Delsarte–Yudin and Cohn–Woo three-point bounds for 15 particles on the sphere S³ with the Gaussian core exp(−2r²)

N = 15 classical particles lie on the unit sphere in ℝ⁴, and r is the chord between two. The energy E sums exp(−2r²) over all 105 pairs, and E₀ is its minimum.

Bounds are rounded outwards (lower ones down, upper ones up). The percentages that pairs and triples leave or close come from the printed bounds.

With t = x·y = 1 − r²/2, a pair has f(t) = exp(4t − 4). The zonal polynomials of S³ are P₁ = t, P₂ = (4t² − 1)/3, P₃ = 2t³ − t, P₄ = (16t⁴ − 12t² + 1)/5, P₅ = (16t⁵ − 16t³ + 3t)/3, … By the addition theorem, each structure factor S_k = 1 + (2/15) Σ_pairs P_k(t) is a sum of squares. For h = Σ c_k P_k,
E = 112.5 c₀ − 7.5 h(1) + Σ_pairs (f − h) + 7.5 Σ_(k≥1) c_k S_k,
so E₀ ≥ 112.5 c₀ − 7.5 h(1) if h ≤ f and c₁, c₂, … ≥ 0.

Where should h touch f? The uniform moments are ⟨t^j⟩ = 0, 1/4, 0, 1/8, 0, … If S₁ to S_m vanished, a particle's 14 partners would have Σ t^j = 15⟨t^j⟩ − 1 = −1, 11/4, −1, 7/8, −1, … up to j = m. Rule m, the Gauss or Radau quadrature for these sums, puts w partners at each root t of a polynomial. As f's derivatives are nonnegative, its Hermite interpolant there is an h ≤ f. Each has c_k ≥ 0, and proves E₀ ≥ 7.5 Σ w f. The last column is the rule's own 1 + Σ w P_(m+1)(t), which no real configuration can make negative. All entries are calculated from the unrounded t and w.
m | polynomial | t (w) | f(t) | lower bound | S_(m+1)
1 | 14t + 1 | −1/14 (14) | 0.01376 | 1.44 | −3.6
2 | (t + 1)(52t − 7) | −1 (2.54), 0.135 (11.46) | 0.0003355, 0.03138 | 2.70 | −3.0
3 | 40t² + 12t − 7 | −0.594 (5.76), 0.294 (8.24) | 0.001699, 0.05947 | 3.747 | −0.30
4 | (t + 1)(42t² + 10t − 7) | −1 (0.3), −0.544 (5.76), 0.306 (7.94) | 0.0003355, 0.002076, 0.06234 | 3.8047 | 2.4
At m = 5, 2t³ + 12t² + 3t − 2 has a root outside (−1, 1). Rule 4 has S₆ = 2.6, S₇ = −0.79, S₈ = 0.77, S₉ = 1.1, S₁₀ = 1.4. Imposing S_k ≥ 0 up to k = 18 gives 3.8127.

For an explicit h of degree 4, round the nodes to −1, −0.5, −0.5, 0.3, 0.3 (doubled where h is tangent). Calculated unrounded and shown to 6 decimals, f's divided differences are
order 0: 0.000335, 0.002479, 0.002479, 0.06081, 0.06081
order 1: 0.004287, 0.009915, 0.072914, 0.24324
order 2: 0.011257, 0.078749, 0.212908
order 3: 0.051917, 0.167698
order 4: 0.089063
h = 0.000335 + 0.004287(t + 1) + 0.011257(t + 1)(t + 0.5) + 0.051917(t + 1)(t + 0.5)² + 0.089063(t + 1)(t + 0.5)²(t − 0.3)
= 0.01655 + 0.074935t + 0.172982t² + 0.203323t³ + 0.089063t⁴
= 0.070928 + 0.176597 P₁ + 0.179834 P₂ + 0.101662 P₃ + 0.027832 P₄.
Here f − h = (t + 1)(t + 0.5)²(t − 0.3)² f⁽⁵⁾(ξ)/120 ≥ 0, h(1) = 0.556853 and E₀ ≥ 3.803.

Could real particles follow rule 4? Call its shells A, B, C. The polynomials ℓ_a = Σ ℓ_ak P_k that are 1 on shell a and 0 on the others are 0.14 + 0.4 P₁ + 1.26 P₂, 0.145 − 1.7901 P₁ − 1.9351 P₂, 0.715 + 1.3901 P₁ + 0.6751 P₂. Sums of their products would be uniform averages, so a pair in shell c, at t, would carry 15 Σ ℓ_ak ℓ_bk P_k(t)/n_k − ℓ_a(1)δ_bc − ℓ_b(1)δ_ac triangles with the other sides a and b, where n_k = 1, 4, 9 counts harmonics. The table uses the unrounded t and ℓ, and takes each triangle on one of its sides.
ab on c | Gram determinant | count
AA on A | −4 | −1.26
AB on A | −2.385 | 2.506
AC on A | −0.481 | −1.946
BB on A | −1.185 | −5.46
BC on A | −0.057 | 8.709
CC on A | −0.375 | 1.181
BB on B | −0.211 | 1.32
BC on B | 0.495 | 3.72
CC on B | 0.414 | 3.771
CC on C | 0.776 | 4.168
The count is negative for AA on A, AC on A and BB on A. The count is positive, although a negative determinant forbids the triangle, for AB on A, BC on A, CC on A and BB on B.

For three distinct particles x, y, z let u = x·y, v = x·z, p = y·z − uv and q = (1 − u²)(1 − v²). The zonal polynomials of the azimuths about x become Q₀ = 1, Q₁ = p, Q₂ = (3p² − q)/2, Q₃ = (5p³ − 3pq)/2, Q₄ = (35p⁴ − 30p²q + 3q²)/8, Q₅ = (63p⁵ − 70p³q + 15pq²)/8, … Averaged over triples, M_k[i, j] = 13⟨u^i v^j Q_k⟩ + ⟨u^(i+j) (1 − u²)^k⟩ is positive semidefinite, by the same addition theorem, and the Gram determinant requires q ≥ p². A semidefinite program adds this up to total degree D, and interval arithmetic verifies its bound.
D | moments | nearest shells t (w) with w > 0.06, uncertified | lower bound | seconds
8 | 40 | −0.77 (1.5), −0.48 (4.6), 0.3 (7.5), 0.41 (0.3) | 3.8224 | 0.2
10 | 66 | −0.75 (1.7), −0.5 (4.2), 0.1 (1.2), 0.32 (6.9) | 3.8381 | 0.5
12 | 101 | −0.73 (1.8), −0.52 (3.6), −0.22 (0.7), 0.16 (1.7), 0.34 (6.2) | 3.84497 | 1.1
14 | 146 | …, −0.55 (2.6), −0.43 (1.4), 0.06 (1.3), 0.31 (5), 0.36 (1.9) | 3.84951 | 2.5
16 | 203 | −0.71 (2.2), −0.5 (3.4), −0.01 (1.1), 0.29 (3.9), 0.36 (3.3) | 3.85085 | 9.5
At D = 14 and 16 the partners aren't all resolved into sharp shells. Each t is a group's mean, and the rms spread about the means is 0.04 and 0.04.

The best of 1000 numerical descents has, numerically, 2 kinds of site (9 + 6). Its pairs lie at t = −0.707 (×18), −1/2 (×24), 0 (×9), 1/4 (×18), 0.354 (×36), where f = 0.001083, 0.002479, 0.01832, 0.04979, 0.07534 (at the unrounded t). Its verified energy gives 3.85085 ≤ E₀ ≤ 3.85211. Pairs alone leave 1.0% of the upper bound. Triples close 24.6% of that at D = 8, 64.5% at D = 10, 81.9% at D = 12, 93.4% at D = 14 and 96.8% at D = 16, leaving 0.033%.

At D = 10 the gain over pairs (uncertified) falls to 92% without q ≥ p², 90% without M₀, 19% without M₁, 39% without M₂ and 93% without M₃. It stays above 95% without any one of M₄ and M₅. At D = 16, S₁ to S₈ are 0, 0.00016, 0.0034, 0.033, 2.6, 1.7, 0.15, 0.59 in the relaxed optimum (where 0 means under 10⁻⁴) and 0, 0, 0.0022, 0.030, 2.7, 1.6, 0.16, 0.66 in the trial. On the trial, the certificate's slack comes from penalized triangles (43%), M₂ (29%), M₄ (19%), M₃ (7%) and smaller terms (2%).